Weighted cluster bounds for the attractive Hubbard model on the dice lattice at n = 1

Spin-½ electrons move on an infinite two-dimensional lattice with sites A, B and C in each cell. Each cell's bonds, with the far end's cell offset in brackets, are A–B, B–A(1,0), C–A(1,0), B–A(0,1), C–A(0,1), C–A(1,1). Coordination numbers are 6 for A, and 3 for B and C.

  H = −Σ_bonds t T_ij + Σ_sites (U/2) q_i²,

with T_ij = Σ_σ (c†_iσ c_jσ + h.c.) and q_i = n_i − 1. Here t = 1 and U = −6. There is n = 1 electron per site, and e is the ground-state energy per site. How well do clusters of 2 to 8 sites, and stars, bound e from below?

Bounds are rounded outwards (lower ones down, upper ones up), and levels are rounded down unless marked “about”. Unless stated otherwise, gaps and percentages come from the printed numbers.

Single bonds. Sharing each site's terms equally among its bonds writes H as a sum of two-site operators h.
  6 per cell (1 = A, 2 = B): h = −T_12 − 0.5 q_1² − q_2². Its covalent and even ionic singlets form [[0, −2], [−2, −1.5]]. With N = 0 to 4 electrons the lowest levels are −1.5, −0.75 − 0.25√17 ≥ −1.7808, −0.75 − 0.25√73 ≥ −2.8861, −0.75 − 0.25√17 ≥ −1.7808 and −1.5.
The minima add, so e ≥ 6 × (−2.8861)/3 = −5.7722.

Stars. Give each site its own terms and half of each of its bonds. Its neighbours then enter through a single orbital 2, with hopping ½√(Σt²).
  A: Σt² = 6 × 1², so h = −√1.5 T_12 − 3 q_1², with lowest levels −3, −1.5 − 0.5√15 ≥ −3.4365, −1.5 − 0.5√33 ≥ −4.3723, −1.5 − 0.5√15 ≥ −3.4365 and −3 for N = 0 to 4.
  B and C: Σt² = 3 × 1², so h = −√0.75 T_12 − 3 q_1², with lowest levels −3, −1.5 − √3 ≥ −3.2321, −1.5 − 0.5√21 ≥ −3.7913, −1.5 − √3 ≥ −3.2321 and −3 for N = 0 to 4.
So e ≥ [−4.3723 + 2 × (−3.7913)]/3 ≥ −3.9850.

Upper bounds come from trial states. Uncorrelated sites, filled at random so as to minimize just the on-site terms, have energy −3. A BCS state (on-site pair amplitudes up to 0.44) gives e ≤ −3.5867. Separate strips holding 5/6 of the bonds, in matrix-product states of bond dimension 120, give e ≤ −3.5507. A gap is the distance from a lower bound to −3.5867, relative to the energy −3 + 3.5867 = 0.5867 gained over the uncorrelated sites.

Anderson's clusters. Averaging a ground state over the lattice's symmetries keeps its energy and gives equivalent terms equal means. The equivalent sites are B ~ C. So if a cluster operator h has the same total coefficient, for each type of term, as one cell of H, then 3e = ⟨h⟩, which is at least the lowest level λ of h over all sectors of particle number and Sᶻ. Particle–hole symmetry makes a chemical potential unnecessary. A cluster's means refer to the lowest state of h, or to a mixture if there are several. The table gives the lower bound on e when each total is shared equally, and when the shares are optimized. Sites are named by position, so B10 is site B of cell (1,0).
row | sites | shape | bonds | largest sector | equal weights | optimized | gap | seconds
(a) | B00 C00 A01 | path | 2 | 9 | −4.8201 | −4.8201 | 210% | <0.1
(b) | A00 B00 A01 | path | 2 | 9 | −4.7212 | −4.7212 | 193% | <0.1
(c) | B00 C00 A01 A10 | 4-ring | 4 | 36 | −4.2123 | −4.2123 | 107% | <0.1
(d) | A00 B00 A01 A10 | star | 3 | 36 | −4.3016 | −4.3016 | 122% | <0.1
(e) | B00 C00 A01 B01 A10 | 4-ring, one dangling site | 5 | 100 | −4.2577 | −4.1358 | 94% | 0.1
(f) | A00 B00 C00 A01 A10 | 4-ring, one dangling site | 5 | 100 | −4.2044 | −4.0985 | 87% | 0.1
(g) | B00 C00 A01 B01 A10 A11 | two 4-rings | 7 | 400 | −4.1275 | −4.0406 | 77% | 0.4
(h) | A00 B00 C00 A01 A10 A11 | 4-ring, two dangling sites | 6 | 400 | −4.1330 | −4.0420 | 78% | 0.2
(i) | B00 C00 A01 B01 A10 B10 A11 | three 4-rings | 9 | 1225 | −4.0407 | −3.9707 | 65% | 0.6
(j) | A00 B00 C00 A01 B01 A10 A11 | two 4-rings, one dangling site | 8 | 1225 | −4.0967 | −3.9873 | 68% | 2
(k) | B00 C00 A01 B01 C01 A10 B10 A11 | three 4-rings, one dangling site | 10 | 4900 | −4.0309 | −3.9293 | 58% | 8
(l) | A00 B00 C00 A01 B01 A02 A10 A11 | two 4-rings, two dangling sites | 9 | 4900 | −4.0666 | −3.9566 | 63% | 8
With equal weights (e) and (l) each lose to some smaller cluster. Optimized, (i) with 7 sites beats every equal-weight row.

Number the sites as listed, from 1. Row (e) has bonds 13 15 23 25 34. Its optimized weights round to
  h = −3.14(T_13 + T_23)/2 − 2.43(T_15 + T_25)/2 − 0.43 T_34 − 2.32 q_3² − 0.68 q_5² − 6.07(q_1² + q_2²)/2 + 0.07 q_4².
With 0, 1, 2, … electrons the lowest levels are about −9.00, −9.76, −11.99, −12.13, −12.407, −12.409, −12.407, −12.13, −11.99, −9.76, −9.00. The proved minimum gives e ≥ −12.4087/3 ≥ −4.1363. A separate certificate, not shown, has less rounded coefficients, and its own minimum over all particle numbers gives −4.1358.

Row (f) has bonds 12 24 25 34 35. Its optimized weights round to
  h = −0.69 T_12 − 3.23(T_24 + T_25)/2 − 2.08(T_34 + T_35)/2 + 0.12 q_1² − 3.12(q_4² + q_5²)/2 − 4.55 q_2² − 1.45 q_3².
The levels are about −9.00, −9.66, −11.85, −12.03, −12.295, −12.298, −12.295, −12.03, −11.85, −9.66, −9.00. The proved minimum gives e ≥ −12.2978/3 ≥ −4.0993. A separate certificate with less rounded coefficients gives −4.0985.

Row (g) has bonds 13 15 23 25 26 34 46. Its optimized weights round to
  h = −1.56(T_13 + T_34)/2 − 0.96(T_15 + T_46)/2 − 1.71 T_23 − 1.77(T_25 + T_26)/2 − 2.38 q_3² − 0.62(q_5² + q_6²)/2 − 1.9(q_1² + q_4²)/2 − 4.1 q_2².
The levels are about −9.00, −9.59, −11.40, −11.42, −11.88, −11.66, −12.122, −11.66, −11.88, −11.42, −11.40, −9.59, −9.00. The proved minimum gives e ≥ −12.1216/3 ≥ −4.0406.

Row (i) has bonds 13 15 23 25 27 34 47 56 67. In its certificate, h is the sum over rows of the coefficient times the average of the operators.
operators | equal share | mean at equal shares (uncertified) | optimized coefficient, rounded
T_ij, total −6:
  T_13, T_15, T_34, T_47, T_56, T_67 | 2/3 | 0.96 | −2.46
  T_23, T_25, T_27 | 1/3 | 0.62 | −3.54
q_i² on B and C, total −6:
  q_1², q_4², q_6² | 3/4 | 0.79 | −1.41
  q_2² | 1/4 | 0.83 | −4.59
The terms that leave no choice add −3(q_3² + q_5² + q_7²)/3.
The levels are about −9.00, −9.51, −11.09, −10.96, −11.55, −11.39, −11.912, −11.59, −11.912, −11.39, −11.55, −10.96, −11.09, −9.51, −9.00. The proved minimum gives e ≥ −11.9119/3 ≥ −3.9707. Equal weights let ⟨T_13⟩ exceed ⟨T_23⟩ by 0.34, and the optimum brings both to about 0.81.

Reweighting (i) gains 0.0700, or 15% of its gap at equal weights. By the unrounded bounds of separate runs, reweighting only T_ij gives 35% of that gain and only q_i² gives 3%.

The gap 0.3840 of (i) splits among the terms of H by the difference of their uncertified means:
term | coefficient per site | mean in the bound | in the best trial state | part of the gap
T_ij | −2 | 0.8068 | 0.5231 | 0.567
q_i² on A | −1 | 0.7480 | 0.7783 | −0.030
q_i² on B and C | −2 | 0.8045 | 0.8811 | −0.153

Result: −3.9293 ≤ e ≤ −3.5867, a gap of 58%. The lower bound comes from row (k), by a separate certificate that is not shown.